Exactly solvable pieces for the spin-2 Heisenberg model on the rhombus-decorated simple cubic lattice

Spins 2 sit on the infinite simple cubic lattice with every bond replaced by two paths of two bonds. Its 3D cell has seven sites (A, B1 to B6), and B1(0,1,0) is B1 shifted by (0,1,0) cells. Each cell's twelve bonds are equivalent, with J = 1: A–B1, A–B1(0,1,0), A–B2, A–B2(0,0,−1), A–B3, A–B3(−1,0,0), A–B4, A–B4(0,−1,0), A–B5, A–B5(0,0,1), A–B6, A–B6(1,0,0).
H = Σ J Sᵢ·Sⱼ counts each bond once, with ħ = 1. Bound the ground-state energy per site, e.

Decimal bounds are rounded outwards (lower ones down, upper ones up). Gaps and percentages come from the printed numbers.

Let c be the mean of ⟨S·S⟩ over the bonds. There are 12/7 bonds per site, so e = (12/7)c. An operator inequality on a small piece, averaged over its symmetry copies, constrains c in any state. Minimizing e under such constraints gives a lower bound. A piece's sites are numbered as listed, and a sum of spins shares its letter with its quantum number.

Single bonds allow −6 ≤ c ≤ 4, so e ≥ −72/7, with the optimum c = −6.

Stars.
(a) On the twelve-arm star {A, B1, B2, B3, B4, B5, B6, B1(0,1,0), B2(0,0,−1), B3(−1,0,0), B4(0,−1,0), B5(0,0,1), B6(1,0,0)}, K = S₂+…+S₁₃ and T = S₁+K give S₁·K = (1/2)T(T+1) − (1/2)K(K+1) − 3, with minimum −50 at (K, T) = (24, 22) (next −48 at (23, 21), then −46 at (22, 20)). Its twelve bonds give 12c ≥ −50, which the last optimum's −72 violates.
By (a), e = (1/7)(12c) ≥ −50/7, now at c = −25/6.

Complete multipartite pieces.
(b) On the square {A, A(1,0,0), B3, B6(1,0,0)} (opposite corners first), K = S₁+S₂, L = S₃+S₄ and T = K+L give K·L = (1/2)T(T+1) − (1/2)L(L+1) − (1/2)K(K+1), with minimum −20 at (K, L, T) = (4, 4, 0) (next −19 at (4, 4, 1)). Its four bonds give 4c ≥ −20, which the last optimum's −50/3 satisfies.
They gain nothing, as c = −25/6 still satisfies the one inequality kept for these pieces.

Trial states give upper bounds.
Put B1, B2, B3, B4, B5 and B6 down and A up in every cell. Then 12 of 12 bonds are antiparallel, so c = −4 and e ≤ −48/7 < −6.8571.
On each antiparallel bond, with i up and j down, now apply exp(−2iθ SˣᵢSʸⱼ), and write s = sin θ, u = cos θ. These gates commute, and a partner of spin S shortens a site's mean spin by u^(2S). Summing 2S over a site's partners gives m = 48 (A) and 8 (B1, B2, B3, B4, B5, B6). With g = uᵐ⁻¹, a gated bond's ⟨S·S⟩ is multiplied by gᵢgⱼ + s(gᵢ + gⱼ):
  c = −4u⁵⁴ − 4su⁷ − 4su⁴⁷
At s = 0.04, c ≈ −4.143944 and e ≤ −7.1039.

Each row keeps the pieces above it, except in the last column. Gaps run from the exact fractions above to the −7.1039 of the gated state, relative to its magnitude.
pieces added | inequalities kept for these pieces (the strongest for each left side) | e ≥ | gap | e ≥ from these and single bonds
single bonds | 2 | −10.2858 | 45% | −10.2858
stars | 1 | −7.1429 | 0.55% | −7.1429
complete multipartite pieces | 1 | −7.1429 | 0.55% | −8.5715
The last column also rests on:
  for complete multipartite pieces, e = (3/7)(4c) ≥ −60/7

So −7.1429 ≤ e ≤ −7.1039.